Staging in an intercalation compound, with V₃, V₄, V₅, V₆, V₇, W and μ

Each gallery of an infinite layered host is empty or full, n = 0 or 1, and full galleries must be at least 3 apart. The energy is the sum over i of w = V₃nᵢ₋₃nᵢ + V₄nᵢ₋₄nᵢ + V₅nᵢ₋₅nᵢ + V₆nᵢ₋₆nᵢ + V₇nᵢ₋₇nᵢ + Wnᵢ₋₆nᵢ₋₃nᵢ − μnᵢ. Bound the least energy per gallery, E₀, over all sequences, for (V₃, V₄, V₅, V₆, V₇, W, μ) = (−1, 3, −1, −1, 1, 2, 2), (1, 4, 1, 3, −1, 1, 5) and (−3, −3, 2, 1, 1, 2, 12).

A sequence is a walk v → v′ on 19 states, the last seven symbols, and w(x) is the cost of appending x, with × if that is forbidden. For any function u, u(v′) − u(v) telescopes, so E₀ ≥ min [w + u(v′) − u(v)] over all steps. Any cycle's mean cost is an upper bound, and the best u reaches the minimum mean cycle.

For (−1, 3, −1, −1, 1, 2, 2), no step is cheaper than appending 1 to 0000100, so E₀ ≥ −1 − 2 = −3. Let fₖ(v) = min [w + fₖ₋₁(v′)], with f₀ = 0, be the least cost of k steps from v.

v | w(0) | w(1) | f₁ | f₂ | f₃ | f₄ | f₅ | f₆ | f₇
0000000 | 0 | −2 | −2 | −2 | −2 | −5 | −5 | −5 | −7
0000001 | 0 | × | 0 | 0 | −3 | −3 | −3 | −5 | −5
0000010 | 0 | × | 0 | −3 | −3 | −3 | −5 | −5 | −6
0000100 | 0 | −3 | −3 | −3 | −3 | −5 | −5 | −6 | −7
0001000 | 0 | 1 | 0 | −3 | −3 | −3 | −6 | −6 | −6
0001001 | 0 | × | 0 | 0 | −2 | −2 | −3 | −4 | −4
0010000 | 0 | −3 | −3 | −3 | −3 | −6 | −6 | −6 | −8
0010001 | 0 | × | 0 | 0 | −2 | −2 | −3 | −4 | −4
0010010 | 0 | × | 0 | −2 | −2 | −3 | −4 | −4 | −6
0100000 | 0 | −3 | −3 | −3 | −3 | −6 | −6 | −6 | −8
0100001 | 0 | × | 0 | 0 | −3 | −3 | −3 | −5 | −5
0100010 | 0 | × | 0 | −2 | −2 | −3 | −4 | −4 | −6
0100100 | 0 | −2 | −2 | −2 | −3 | −4 | −4 | −6 | −6
1000000 | 0 | −1 | −1 | −2 | −2 | −4 | −5 | −5 | −6
1000001 | 0 | × | 0 | 0 | −3 | −3 | −3 | −5 | −5
1000010 | 0 | × | 0 | −3 | −3 | −3 | −5 | −5 | −6
1000100 | 0 | −2 | −2 | −2 | −3 | −4 | −4 | −6 | −6
1001000 | 0 | 2 | 0 | −3 | −3 | −3 | −6 | −6 | −6
1001001 | 0 | × | 0 | 0 | −2 | −2 | −3 | −4 | −4

Cutting the walk into free pieces of k steps gives E₀ ≥ min fₖ/k = −3, −3/2, −1, −3/2, −6/5, −1, −8/7. Karp's algorithm finds the cycle (00001001), which gives E₀ ≤ −3/4, leaving gaps of 225%, 75%, 25%, 75%, 45%, 25%, 39%. Gaps are relative to the full range of the energy per gallery, from the minimum to the maximum mean cycle, 1. Take u = min [fₖ + (3/4)k] over k = 0 to 7. Then no excess Δ = w + u(v′) − u(v) + 3/4 is negative:

v | u | Δ(0) | Δ(1)
0000000 | −2 | 3/4 | 0
0000001 | −3/4 | 0 | ×
0000010 | −3/2 | 0 | ×
0000100 | −9/4 | 3/4 | 0
0001000 | −9/4 | 0 | 4
0001001 | 0 | 0 | ×
0010000 | −3 | 3/4 | 0
0010001 | 0 | 0 | ×
0010010 | −3/4 | 0 | ×
0100000 | −3 | 5/2 | 0
0100001 | −3/4 | 0 | ×
0100010 | −3/4 | 0 | ×
0100100 | −3/2 | 0 | 1/4
1000000 | −5/4 | 0 | 1/4
1000001 | −3/4 | 0 | ×
1000010 | −3/2 | 0 | ×
1000100 | −3/2 | 0 | 1/4
1001000 | −9/4 | 0 | 5
1001001 | 0 | 0 | ×

Δ vanishes along 0001001 → 0010010 → 0100100 → 1001000 → 0010000 → 0100001 → 1000010 → 0000100 → 0001001, which repeats (00001001), with spacings 5 and 3, so E₀ = (V₃ + V₅ − 2μ)/8 = −3/4. No other cycle ties. A cheapest fault, …(00001001) 00100001001 (00001001)…, pays 1/4 on 0100100 → 1001001. Now vary μ alone. As E₀ is concave, certificates at the crossings and limits (not shown) prove the whole table.

a ground state | E₀ | range
(0) | 0 | μ ≤ −1
(00001001) | (−1 − μ)/4 | −1 ≤ μ ≤ 3
(001) | −μ/3 | μ ≥ 3

For (1, 4, 1, 3, −1, 1, 5), no step is cheaper than appending 1 to 1000000, so E₀ ≥ −1 − 5 = −6.

v | w(0) | w(1) | f₁ | f₂ | f₃ | f₄ | f₅ | f₆
0000000 | 0 | −5 | −5 | −5 | −5 | −9 | −9 | −9
0000001 | 0 | × | 0 | 0 | −4 | −4 | −4 | −4
0000010 | 0 | × | 0 | −4 | −4 | −4 | −4 | −6
0000100 | 0 | −4 | −4 | −4 | −4 | −4 | −6 | −8
0001000 | 0 | −1 | −1 | −4 | −4 | −6 | −8 | −8
0001001 | 0 | × | 0 | 0 | 0 | −2 | −4 | −4
0010000 | 0 | −4 | −4 | −4 | −6 | −8 | −8 | −10
0010001 | 0 | × | 0 | 0 | −5 | −5 | −5 | −5
0010010 | 0 | × | 0 | 0 | −2 | −4 | −4 | −7
0100000 | 0 | −2 | −2 | −6 | −6 | −6 | −10 | −10
0100001 | 0 | × | 0 | 0 | −4 | −4 | −4 | −4
0100010 | 0 | × | 0 | −5 | −5 | −5 | −5 | −7
0100100 | 0 | 0 | 0 | −2 | −4 | −4 | −7 | −8
1000000 | 0 | −6 | −6 | −6 | −6 | −10 | −10 | −10
1000001 | 0 | × | 0 | 0 | −4 | −4 | −4 | −4
1000010 | 0 | × | 0 | −4 | −4 | −4 | −4 | −6
1000100 | 0 | −5 | −5 | −5 | −5 | −5 | −7 | −9
1001000 | 0 | −2 | −2 | −4 | −4 | −7 | −8 | −8
1001001 | 0 | × | 0 | 0 | 0 | −2 | −4 | −4

So E₀ ≥ min fₖ/k = −6, −3, −2, −5/2, −2, −5/3. Karp's algorithm finds the cycle (0001001), which gives E₀ ≤ −1, leaving gaps of 500%, 200%, 100%, 150%, 100%, 67%. Gaps are relative to the full range, 1. Take u = min [fₖ + k] over k = 0 to 6. Then no excess Δ = w + u(v′) − u(v) + 1 is negative:

v | u | Δ(0) | Δ(1)
0000000 | −5 | 1 | 0
0000001 | −1 | 0 | ×
0000010 | −2 | 0 | ×
0000100 | −3 | 1 | 0
0001000 | −3 | 0 | 1
0001001 | 0 | 0 | ×
0010000 | −4 | 0 | 0
0010001 | −2 | 0 | ×
0010010 | −1 | 0 | ×
0100000 | −5 | 0 | 3
0100001 | −1 | 0 | ×
0100010 | −3 | 0 | ×
0100100 | −2 | 0 | 3
1000000 | −6 | 2 | 0
1000001 | −1 | 0 | ×
1000010 | −2 | 0 | ×
1000100 | −4 | 2 | 0
1001000 | −3 | 0 | 0
1001001 | 0 | 0 | ×

Δ vanishes along 0001001 → 0010010 → 0100100 → 1001000 → 0010001 → 0100010 → 1000100 → 0001001, which repeats (0001001), with spacings 4 and 3, so E₀ = (V₃ + V₄ + 2V₇ − 2μ)/7 = −1. Other cycles, such as (00001001) and (0000001001), have no excess either. In all, 17 steps on 15 states lie on such cycles. The largest eigenvalue of their adjacency matrix is the root 1.1428 of x⁹ − x⁸ + x⁷ − x⁶ + x⁵ − x⁴ + x³ − 2x² + x − 1, whose logarithm, 0.133, is the residual entropy per gallery. Now vary μ alone.

a ground state | E₀ | range
(0) | 0 | μ ≤ −1
(0000001) | (−1 − μ)/7 | −1 ≤ μ ≤ 5/2
(0000001001) | −μ/5 | 5/2 ≤ μ ≤ 5
(0001001) | (3 − 2μ)/7 | 5 ≤ μ ≤ 26
(001) | (5 − μ)/3 | μ ≥ 26

For (−3, −3, 2, 1, 1, 2, 12), no step is cheaper than appending 1 to 0000100, so E₀ ≥ −3 − 12 = −15.

v | w(0) | w(1) | f₁ | f₂ | f₃ | f₄
0000000 | 0 | −12 | −12 | −12 | −12 | −27
0000001 | 0 | × | 0 | 0 | −15 | −15
0000010 | 0 | × | 0 | −15 | −15 | −15
0000100 | 0 | −15 | −15 | −15 | −15 | −27
0001000 | 0 | −15 | −15 | −15 | −15 | −29
0001001 | 0 | × | 0 | 0 | −12 | −14
0010000 | 0 | −10 | −10 | −11 | −11 | −25
0010001 | 0 | × | 0 | 0 | −14 | −15
0010010 | 0 | × | 0 | −12 | −14 | −14
0100000 | 0 | −11 | −11 | −11 | −12 | −26
0100001 | 0 | × | 0 | 0 | −15 | −15
0100010 | 0 | × | 0 | −14 | −15 | −15
0100100 | 0 | −12 | −12 | −14 | −14 | −24
1000000 | 0 | −11 | −11 | −12 | −12 | −26
1000001 | 0 | × | 0 | 0 | −15 | −15
1000010 | 0 | × | 0 | −15 | −15 | −15
1000100 | 0 | −14 | −14 | −15 | −15 | −26
1001000 | 0 | −14 | −14 | −14 | −14 | −28
1001001 | 0 | × | 0 | 0 | −12 | −14

So E₀ ≥ min fₖ/k = −15, −15/2, −5, −29/4. Karp's algorithm finds the cycle (001), which gives E₀ ≤ −4, leaving gaps of 275%, 88%, 25%, 81%. Gaps are relative to the full range, 4. Take u = min [fₖ + 4k] over k = 0 to 4. Then no excess Δ = w + u(v′) − u(v) + 4 is negative:

v | u | Δ(0) | Δ(1)
0000000 | −11 | 4 | 0
0000001 | −3 | 0 | ×
0000010 | −7 | 0 | ×
0000100 | −11 | 2 | 0
0001000 | −13 | 8 | 0
0001001 | 0 | 0 | ×
0010000 | −9 | 3 | 0
0010001 | −2 | 0 | ×
0010010 | −4 | 0 | ×
0100000 | −10 | 4 | 0
0100001 | −3 | 0 | ×
0100010 | −6 | 0 | ×
0100100 | −8 | 0 | 0
1000000 | −10 | 3 | 0
1000001 | −3 | 0 | ×
1000010 | −7 | 0 | ×
1000100 | −10 | 1 | 0
1001000 | −12 | 7 | 0
1001001 | 0 | 0 | ×

Δ vanishes along 1001001 → 0010010 → 0100100 → 1001001, which repeats (001), which is stage 3, so E₀ = (V₃ + V₆ + W − μ)/3 = −4. Other cycles, such as (0001001), have no excess either. In all, 9 steps on 8 states lie on such cycles. The largest eigenvalue of their adjacency matrix is the root 1.1586 of x⁷ − x⁴ − 1, whose logarithm, 0.147, is the residual entropy per gallery. Now vary μ alone.

a ground state | E₀ | range
(0) | 0 | μ ≤ −3
(0001) | (−3 − μ)/4 | −3 ≤ μ ≤ 5
(0001001) | (−4 − 2μ)/7 | 5 ≤ μ ≤ 12
(001) | −μ/3 | μ ≥ 12